O(4) quantum rotors on the trellis lattice

Each site of the infinite trellis lattice (the 3.3.3.4.4 tiling, of ladders joined by zigzag bonds) has a unit vector n with 4 components, whose squared angular momentum L² has levels l(l + 2). A site has 2 leg bonds, 1 rung bond and 2 zigzag bonds.
H = ½ Σ L_i² − Σ_leg n_i·n_j − ¼ Σ_rung n_i·n_j − ¼ Σ_zigzag n_i·n_j.
Bound the ground-state energy per site, e.

Bounds are rounded outwards (lower ones down, upper ones up). Gaps come from the printed bounds.

Write the coupling as −(11/8)n·γn, where the matrix γ has 4/11 on leg bonds, 1/11 on rung bonds and 1/11 on zigzag bonds. Then −1 ≤ γ ≤ 1, and dropping L² gives e ≥ −11/8. Next give each bond the share |γ_ij| of its ends' kinetic energy. Its ground state is rotation invariant, and there it is |γ_ij| times the pendulum L² − (11/4) cos θ, with cos θ = n_i·n_j, which is tridiagonal on the zonal harmonics C_l, since cos θ C_l = ((l + 2)C_(l+1) + l C_(l−1))/(2l + 2). Its off-diagonal entries are negative, so putting any positive numbers in place of the C_l bounds it by the least ratio of a row's value to its C_l. Successive ratios C_l/C_(l−1) = 0.206, 0.109, 0.0745, 1, 1, … give at least −0.5665. The shares add up to ½ per site, so e ≥ −0.284.

Completing a square gives L_i² ≥ div F_i − F_i² for any tangent field F_i. For a matrix B = b(γ), let F_i be the part of (Bn)_i tangent to the sphere, and s = n_i·(Bn)_i. Then L_i² ≥ 3(B_ii − s) + s² − (Bn)_i², and s² − 3s ≥ −9/4. What is left of H is a quadratic form in unit vectors, which its extreme eigenvalue bounds, so
e ≥ (3/2) tr b − 9/8 − ½ max(b² + (11/4)γ),
with the trace taken per site and the maximum over −1 ≤ γ ≤ 1. Closed walks, with steps u = 4/11, v = 1/11 and w = 1/11, give tr γ² = 2u² + v² + 2w² = 35/121, tr γ³ = 6uw² = 24/1331, tr γ⁴ = 6u⁴ + 12u²v² + 24u²w² + v⁴ + 8v²w² + 6w⁴ ≈ 0.145 and tr γ⁵ = 60u³w² + 40uv²w² + 40uw⁴ ≈ 0.0258, while tr γ = 0.
b = 1.816 − 0.757γ has tr b = 1.816 and b² + (11/4)γ = 3.297856 + 0.000576γ + 0.573049γ² ≤ 3.8715, so e ≥ −0.337.
b = 1.824 − 0.81γ − 0.232γ² has tr b ≈ 1.75689 and b² + (11/4)γ = 3.326976 − 0.20488γ − 0.190236γ² + 0.37584γ³ + 0.053824γ⁴ ≤ 3.3617, so e ≥ −0.171.
b = 1.798 − 0.769γ − 0.228γ² − 0.106γ³ has tr b ≈ 1.73014 and b² + (11/4)γ = 3.232804 − 0.015324γ − 0.228527γ² − 0.030512γ³ + 0.215012γ⁴ + 0.048336γ⁵ + 0.011236γ⁶ ≤ 3.2331, so e ≥ −0.147.
The spherical model's b = √(3.03 − (11/4)γ) has tr b ≥ 1.6759 by Gauss quadrature, so e ≥ −0.127.

From above, independent rotors with |ψ|² = exp(κ cos θ) have ⟨cos θ⟩ = m(κ) = I₂(κ)/I₁(κ) and energy (3/8)κm − (11/8)m². No κ that was tried goes below 0. Let h = (11/4)γn. The Jastrow state |ψ|² = exp(½β Σ n·h) has, by parts, the energy ((3/8)β − ½)⟨n·h⟩. Take β = 0.59. Given the neighbours, n·h has the mean |h|m(β|h|). As m(x)/x falls, |h| ≤ 11/4, and ⟨h²⟩ ≥ 35/16 by Griffiths' inequality, ⟨n·h⟩ ≥ (35/44)m(1.6225) ≥ 0.2922, and e ≤ −0.081. If |ψ|² is the distribution of the directions of correlated Gaussian vectors, the bound is only −0.073.

The table collects the lower bounds, by the degree of b. Gaps to −0.081 are relative to the best trial state's |e|, 0.081.
method | e ≥ | gap | seconds
single bonds | −0.284 | 251% | –
degree 1 | −0.337 | 316% | 0.005
degree 2 | −0.171 | 111% | 0.008
degree 3 | −0.147 | 81% | 0.01
degree 5 | −0.130 | 60% | 0.02
degree 8 | −0.127 | 57% | 0.03
square root | −0.127 | 57% | 0.2
So −0.127 ≤ e ≤ −0.081. Second-order perturbation theory gives −(1 + 1/2 × 1/16 + 1/16)/12 ≈ −0.091, which isn't excluded. Spin waves give −11/8 + 3/2 × 1.576 ≈ 0.99, above a trial state.

With the coupling scaled, and the better lower bound's gap relative to the size of the upper bound:
factor | e ≥ (bonds) | e ≥ (square root) | e ≤ | state | gap
1/8 | −0.00492 | −0.00192 | −0.00142 | Jastrow | 35%
1/4 | −0.01957 | −0.00767 | −0.00564 | Jastrow | 36%
1/2 | −0.0771 | −0.0310 | −0.0220 | Jastrow | 41%
2 | −0.933 | −0.532 | −0.303 | Gaussian | 76%
4 | −2.66 | −1.90 | −1.50 | product | 27%
16 | −15.65 | −13.67 | −13.00 | product | 5.2%